A moment hierarchy for spins 5/2 on a 12-site fragment of the face-centred cubic lattice

All 12 sites have spin s = 5/2. H = Σ J Sᵢ·Sⱼ over 20 bonds:
J = 1 on 1–3, 1–6, 2–3, 2–6, 3–4, 3–5, 3–6, 3–7, 4–7, 5–7, 6–8, 6–9, 6–10, 7–10, 7–11, 7–12, 8–10, 9–10, 10–11, 10–12
It has 2.2×10⁹ states and 128 site symmetries. Enclose its ground-state energy E₀.

Bounds are rounded outwards (lower ones down, upper ones up). Gaps and percentages come from the printed bounds.

Luttinger–Tisza. The matrix J has det(x − J) = x⁵(x + 2)⁴(x − 2)²(x − 4). Its lowest eigenvalue is −2 (4-fold), so J + μ ⪰ 0 for μ = 2. Then H + ½Σ μSᵢ² is a sum of squares, and E₀ ≥ −½Σ μ s(s+1) = −½(12×2×8.75) ≥ −105.000. With s² instead, unentangled states have ⟨H⟩ ≥ −75.000.

Or split H into solvable pieces and their symmetry images, and add up the minima. S(A) sums the spins on the sites A:
  0.5 S₃·S(1,2,4,5) ≥ −0.5×(5/2)×(10 + 1) = −13.75; likewise S₆·S(1,2,8,9), S₇·S(4,5,11,12) and S₁₀·S(8,9,11,12)
  0.25 S(1,3,6)² ≥ 0.25×(1/2)×(3/2) = 0.1875 [8 images]
Pairs in several pieces get their full J: 2×0.5 = 1 on 1–3, 3–6 (and pairs equivalent by symmetry). Subtract the squares' s(s+1) terms, 6×8.75 = 52.5. So E₀ ≥ −4×13.75 + 8×0.1875 − 52.5 = −106. Luttinger–Tisza's optimum would make 0.5 S₃·S(1,2,4,5) ≈ −17.5, below its minimum.

From above, couple spins of sizes a and b to c (a ⊗ b → c), step by step. In a coupled state Sᵢ acts as gᵢS(A) (projection theorem), with g = 1 at first. Joining A to B adds the energy K times the product S(A)·S(B), where K = Σ J gᵢgⱼ over the bonds between them:
  Align S(1,2,8,9) to 10: g = 1/4.
  Align S(3,10) to 5: g = 1/2.
  Align S(4,5,11,12) to 10: g = 1/4.
  S(1,2,8,9) with S₆, 10 ⊗ 5/2 → 15/2: product (63.75 − 110 − 8.75)/2 = −27.5, K = 4×1×(1/4) = 1, energy −27.5; g scales by (110 − 27.5)/63.75 = 22/17 and −5/17.
  S(4,5,11,12) with S₇, 10 ⊗ 5/2 → 15/2: product (63.75 − 110 − 8.75)/2 = −27.5, K = 4×1×(1/4) = 1, energy −27.5; g scales by (110 − 27.5)/63.75 = 22/17 and −5/17.
  S(1,2,6,8,9) with S(4,5,7,11,12), 15/2 ⊗ 15/2 → 15: product (240 − 63.75 − 63.75)/2 = 56.25, K = 0, energy 0; g scales by 1/2 and 1/2.
  S(1,2,4…9,11,12) with S(3,10), 15 ⊗ 5 → 10: product (110 − 240 − 30)/2 = −80, K = 8×1×(11/68)×(1/2) + 4×1×(−5/34)×(1/2) = 6/17, energy −480/17.
So E₀ ≤ −2×27.5 − 480/17 = −1415/17, with S = 10.

Matrix-product states of spin 10 keeping 10, 30, 100 and 300 multiplets (6 s) certify E₀ ≤ −86.543, −87.033, −87.063 and −87.063. From below, minimize ⟨H⟩ over moments that obey ⟨O†O⟩ ≥ 0 for O in a growing span of operators, and two commutator conditions that any ground state meets. Quadratics are Sᵢ·Sⱼ, Sᵢ×Sⱼ and the symmetric traceless tensors SᵢᵃSⱼᵇ (also with i = j). Gaps are relative to the best trial energy, −87.063:
  the identity and the 12 spins, which is Luttinger–Tisza with the best μ (7 moments, <0.1 s): E₀ ≥ −105.000, gap 21%
  + quadratics on the 20 bonds (51 moments, <0.1 s): E₀ ≥ −88.745, gap 1.9%
  + quadratics on 58 pairs within distance 2 (108 moments, 0.1 s): E₀ ≥ −87.523, gap 0.53%
  + quadratics on all 66 pairs (109 moments, 0.1 s): E₀ ≥ −87.470, gap 0.47%
  + ⟨[H, Sᵢ·Sⱼ×Sₖ]⟩ = 0 (109 moments, <0.1 s): E₀ ≥ −87.464, gap 0.46%
  + ⟨[O†, [H, O]]⟩ ≥ 0 (109 moments, 0.4 s): E₀ ≥ −87.397, gap 0.38%
  + Sᵢ(Sⱼ·Sₖ) and Sᵢ·Sⱼ×Sₖ on connected sites (515 moments, 0.9 s): E₀ ≥ −87.090, gap 0.031%
So −7.2575 ≤ E₀/12 ≤ −7.2552. Entanglement gains at least −75 + 87.063 = 12.063, and the enclosure's width, 0.027, is 0.22% of that.

The quadratics gain 17.53 in reaching −87.470. That bound falls to −89.331 (11% of the gain lost) without Sᵢ·Sⱼ, falls to −101.153 (78% of the gain lost) without Sᵢ×Sⱼ and falls to −87.475 (under 1% of the gain lost) without the tensors.

Uncertified mean ⟨Sᵢ·Sⱼ⟩ in the last relaxation (trial state in brackets):
  distance 1: −6.59 (−6.60) on 16 pairs like 1–3, 4.59 (4.63) on 4 pairs like 3–6
  distance 2: 6.25 (6.25) on 4 pairs like 1–2, 5.41 (5.42) on 16 pairs like 1–4, −4.08 (−4.12) on 16 pairs like 1–7, 3.24 (3.29) on 2 pairs like 3–10
  distance 3: 4.61 (4.64) on 8 pairs like 1–11
The pieces' gap of 22% arises as the trial state's unrounded correlations give 0.5 S₃·S(1,2,4,5) ≈ −13.20 against −13.75 and 0.25 S(1,3,6)² ≈ 2.3 against 0.1875.

With ⟨H⟩ at most the trial energy, quadratics and commutators certify that in any ground state ⟨Sᵢ·Sⱼ⟩, averaged over the 4 pairs like 3–6, is in [3.64, 4.9], out of [−8.75, 6.25]. Likewise 103 ≤ S(S+1) ≤ 116.6, so the total spin is 10.